Two-electron density-matrix bounds for singlet difluorocarbene (CF₂) with C–F at 2.2 Å, (14e, 10o)

The model geometry, chosen for the singlet, is C2v, with these bond lengths in Å: each C–F 1.29. Angle: F1–C–F2 105°. From there C–F1 and C–F2 are set to 2.2 Å, the pieces moving rigidly. H is the Coulomb Hamiltonian of 14 electrons in the 10 natural orbitals of a ¹A₁ CASSCF/cc-pVDZ solution, with 5 inner orbitals (3 a₁, 2 b₂) kept full. This finite model is defined by its integrals in double precision, and its lower bounds say nothing about the continuum.

Orbitals (C2v labels; main atomic weights):
1 (a₁), 2 (b₂): nonbonding; F 2p 99%
3 (a₁): C 2s
4 (a₂): nonbonding π; F 2p 100%
5 (b₁): π(C–F); F 2p 94%
6 (b₂): σ(C–F); F 2p 71%, C 2p 28%
7 (a₁): σ(C–F); F 2p 66%, C 2p 32%
8 (a₁): σ*(C–F); C 2p 67%, F 2p 30%
9 (b₂): σ*(C–F); C 2p 70%, F 2p 29%
10 (b₁): C 2pπ

The determinant Φ with occupations |2222222000⟩ lies at −236.2364 hartree. E is H's lowest singlet eigenvalue, in millihartree (mEh) from there, and −E will be called the correlation energy. How closely does each positivity condition bound E, and what does it forbid?

Energy bounds are rounded outwards (lower ones down, upper ones up). The gaps and percentages that follow come from the printed numbers, and are rounded down where marked ≥.

⟨H⟩ is linear in the one- and two-electron density matrices (the moments), so its minimum under conditions that every state obeys is a lower bound, here certified in interval arithmetic. The minimizing moments are called the optimum. With annihilators a, occupations n = a†a and their total N, ⟨B†B⟩ ≥ 0 for any linear combination B of monomials aa (D), a†a† (Q) or a†a (G). For aaa (T1) or a†aa (T2), the three-electron terms cancel in ⟨B†B + BB†⟩ ≥ 0. The moments are spin-invariant, and obey the sum rules ⟨X(N − 14)⟩ = ⟨XS_z⟩ = 0 for X = 1 or a†a. So the 14 electrons form 28 singlet and 63 triplet pairs, and the 6 holes 6 and 9. The 737 distinct moments fill blocks of these sizes.
operators | A₁ | A₂ | B₁ | B₂
D, Q, spin 0 | 20 | 10 | 11 | 14
D, Q, spin 1 | 10 | 10 | 11 | 14
G, spin 0 | 30 | 20 | 22 | 28
G, spin 1 | 30 | 20 | 22 | 28
T1, spin 1/2 | 88 | 77 | 78 | 87
T1, spin 3/2 | 26 | 34 | 30 | 30
T2, spin 1/2 | 268 | 232 | 236 | 264
T2, spin 3/2 | 114 | 111 | 108 | 117

H couples Φ by V = 225 mEh to a function with occupations |2222211110⟩ that lies Δ = 696 above it, so those two alone reach about Δ/2 − √(V² + Δ²/4) = −66. Full CI (1,294 ¹A₁ functions) gives a state Ψ with the leading weights |2222222000⟩ 0.620, |2222211110⟩ 0.086, |2222220200⟩ 0.041, |2222202020⟩ 0.030, |2221212101⟩ 0.020, |2222121101⟩ 0.019 and occupations 1.993, 1.993, 1.957, 1.926, 1.918, 1.696, 1.666, 0.349, 0.316, 0.187. Ψ proves E ≤ −272.093 and is numerically exact, so a lower bound's gap to that is its own slack. Among cheaper upper bounds, CISD (74 functions) gives −210, CISDT (308 functions) gives −233 and CISDTQ (785 functions) gives −262.5.

In the ladder, Pauli caps each spin orbital at one electron. An eigenvalue is the least value of a condition's mean square over B with coefficients of norm 1, and the last column has those below −10⁻⁵ of the next two conditions, at each optimum.
conditions | E ≥ | gap | gap over −E | seconds | eigenvalues
D | −25804 | 25531.907 | 9384% | 0.3 | Q −6.0, G −42
D+Pauli | −21089 | 20816.907 | 7651% | 0.3 | Q −1.0, G −11
DQ | −1012 | 739.907 | 272% | 0.3 | G −1.4, T1 −0.41
DG | −420.0 | 147.907 | 54% | 0.4 | Q −0.26, T1 −0.15
DQG | −290.92 | 18.827 | 6.9% | 0.5 | T1 −0.024, T2 −0.039
DQG+T1 | −288.12 | 16.027 | 5.9% | 1.1 | T2 −0.022
DQG+T2 | −274.049 | 1.956 | 0.72% | 8.7 | T1 −0.00027
DQG+T1+T2 | −274.046 | 1.953 | 0.72% | 9.8 | –

D alone lets orbital 6 [σ(C–F)] hold 4.69 electrons, and Pauli closes 18% of the D gap.

The D+Pauli optimum violates Q, for example on orbital 4 [nonbonding π]. For B = a†₄↑a†₄↓, B†B = (1−n₄↑)(1−n₄↓) = 1 − n₄↑ − n₄↓ + n₄↑n₄↓ has the mean 0.002 in Ψ, but −0.997 in that optimum. In all, Q closes 96% of the D+Pauli gap. Imposing this inequality alone gains next to nothing.

The DQ optimum violates G, for example on orbitals 4 [nonbonding π], 8, 9 [σ*(C–F)] and 10 [C 2pπ]. Take B₁ = a†₄↑a₁₀↑ and B₂ = a†₈↓a₉↓.
rounded mean of | Ψ | DQ
B₁†B₁ = (1−n₄↑)n₁₀↑ = n₁₀↑ − n₄↑n₁₀↑ | 0.036 | 0.118
B₂†B₂ = (1−n₈↓)n₉↓ = n₉↓ − n₈↓n₉↓ | 0.130 | 0.091
B₁†B₂ = a†₁₀↑a₄↑a†₈↓a₉↓ = −a†₈↓a†₁₀↑a₉↓a₄↑ | 0.026 | −0.242
In the last column the cross term's size exceeds the Cauchy–Schwarz limit √(0.118×0.091) = 0.104. For B = B₁ + B₂, ⟨B†B⟩ = 0.118 + 0.091 − 2×0.242 = −0.275, against 0.218 in Ψ. In all, G closes 97% of the DQ gap. Imposing this 2×2 block alone gains next to nothing. All of G on these 4 orbitals gives E ≥ −998, or 1.9% of the gain from G.

The DG optimum violates Q, for example on orbitals 1, 2 [nonbonding]. Take B₁ = a†₁↑a†₁↓ and B₂ = a†₂↑a†₂↓.
rounded mean of | Ψ | DG
B₁†B₁ = (1−n₁↑)(1−n₁↓) = 1 − n₁↑ − n₁↓ + n₁↑n₁↓ | 0.000 | 0.018
B₂†B₂ = (1−n₂↑)(1−n₂↓) = 1 − n₂↑ − n₂↓ + n₂↑n₂↓ | 0.000 | 0.011
B₁†B₂ = a₁↓a₁↑a†₂↑a†₂↓ = a†₂↑a†₂↓a₁↓a₁↑ | 0.000 | −0.104
In the last column the cross term's size exceeds the Cauchy–Schwarz limit √(0.018×0.011) = 0.014. For B = B₁ + B₂, ⟨B†B⟩ = 0.018 + 0.011 − 2×0.104 = −0.179, against 0.000 in Ψ. In all, Q closes 87% of the DG gap. Imposing this 2×2 block alone gains next to nothing. All of Q on these 2 orbitals gives E ≥ −406.0, or 11% of the gain from Q.

The DQG optimum violates T1, for example on orbitals 6, 7 [σ(C–F)] and 9 [σ*(C–F)]. For B = a₉↑a₇↑a₆↑ (braces are anticommutators), {B†, B} = n₆↑n₇↑n₉↑ + (1−n₆↑)(1−n₇↑)(1−n₉↑) = 1 − n₆↑ − n₇↑ − n₉↑ + n₆↑n₇↑ + n₆↑n₉↑ + n₇↑n₉↑ has the mean 0.006 in Ψ, but −0.002 in that optimum. In all, T1 closes 15% of the DQG gap. Imposing this inequality alone gains next to nothing. All of T1 on these 3 orbitals gains next to nothing.

The DQG optimum violates T2, for example on orbitals 3 [C 2s], 7 [σ(C–F)] and 8 [σ*(C–F)]. Take B₁ = a†₃↓a₈↑a₃↑ and B₂ = a†₃↓a₇↑a₃↑.
rounded mean of | Ψ | DQG
{B₁†, B₁} = n₃↑(1−n₃↓)n₈↑ + (1−n₃↑)n₃↓(1−n₈↑) = n₃↓ − n₃↑n₃↓ + n₃↑n₈↑ − n₃↓n₈↑ | 0.001 | 0.006
{B₂†, B₂} = n₃↑(1−n₃↓)n₇↑ + (1−n₃↑)n₃↓(1−n₇↑) | 0.000 | −0.002
{B₁†, B₂} = [n₃↑(1−n₃↓) − (1−n₃↑)n₃↓]a†₈↑a₇↑ = (n₃↑ − n₃↓)a†₈↑a₇↑ | 0.000 | 0.008
The last column's −0.002 for B₂ is already impossible, and the cross term makes it worse. For B = B₁ − B₂, ⟨B†B + BB†⟩ = 0.006 − 0.002 − 2×0.008 = −0.012, against 0.001 in Ψ. In all, T2 closes 90% of the DQG gap. Imposing this 2×2 block alone gives E ≥ −290.53, or 2.3% of the gain from T2. All of T2 on these 3 orbitals gives E ≥ −289.07, or 11% of that gain.

The DQG+T1 optimum violates T2, for example on orbitals 3 [C 2s], 6 [σ(C–F)] and 9 [σ*(C–F)]. Take B₁ = a†₃↓a₆↓a₃↑ and B₂ = a†₃↓a₉↓a₃↑.
rounded mean of | Ψ | DQG+T1
{B₁†, B₁} = n₃↑(1−n₃↓)n₆↓ + (1−n₃↑)n₃↓(1−n₆↓) = n₃↓ − n₃↑n₃↓ + n₃↑n₆↓ − n₃↓n₆↓ | 0.001 | 0.004
{B₂†, B₂} = n₃↑(1−n₃↓)n₉↓ + (1−n₃↑)n₃↓(1−n₉↓) | 0.001 | −0.001
{B₁†, B₂} = [n₃↑(1−n₃↓) − (1−n₃↑)n₃↓]a†₆↓a₉↓ = (n₃↑ − n₃↓)a†₆↓a₉↓ | 0.000 | 0.007
The last column's −0.001 for B₂ is already impossible, and the cross term makes it worse. For B = B₁ − B₂, ⟨B†B + BB†⟩ = 0.004 − 0.001 − 2×0.007 = −0.011, against 0.002 in Ψ. In all, T2 closes 88% of the DQG+T1 gap. Imposing this 2×2 block alone gives E ≥ −287.17, or 6.8% of the gain from T2. All of T2 on these 3 orbitals gives E ≥ −286.68, or 10% of that gain.

The optima's moments, here and above, are uncertified. In this selection, n with no arrow counts both spins, and S is an orbital's spin.
rounded mean of | Ψ | DQG+T1+T2 | DQG+T1 | DQG | DQ
n₁ | 1.993 | 1.990 | 1.980 | 1.985 | 1.767
n₂ | 1.993 | 1.990 | 1.979 | 1.985 | 1.675
n₃ | 1.957 | 1.955 | 1.930 | 1.918 | 1.885
n₄ | 1.926 | 1.922 | 1.899 | 1.910 | 1.753
n₅ | 1.918 | 1.912 | 1.889 | 1.900 | 1.277
n₆ | 1.696 | 1.696 | 1.702 | 1.700 | 1.616
n₇ | 1.666 | 1.660 | 1.655 | 1.653 | 1.541
n₈ | 0.349 | 0.353 | 0.372 | 0.373 | 0.781
n₉ | 0.316 | 0.319 | 0.335 | 0.327 | 0.778
n₁₀ | 0.187 | 0.203 | 0.259 | 0.252 | 0.928
a†₈↑a†₈↓a₇↓a₇↑ | −0.190 | −0.192 | −0.194 | −0.208 | −0.259
a†₉↑a†₉↓a₆↓a₆↑ | −0.168 | −0.169 | −0.177 | −0.198 | −0.239
a†₁₀↑a†₁₀↓a₃↓a₃↑ | −0.107 | −0.105 | −0.115 | −0.128 | −0.017
S₆·S₇ | −0.075 | −0.074 | −0.075 | −0.077 | 0.021
S₈·S₉ | −0.074 | −0.072 | −0.078 | −0.078 | 0.159

So −274.046 ≤ E ≤ −272.093. CISD provably holds at least 210/290.92 ≥ 72.1% of the correlation energy by DQG, and 210/274.046 ≥ 76.6% by DQG+T1+T2.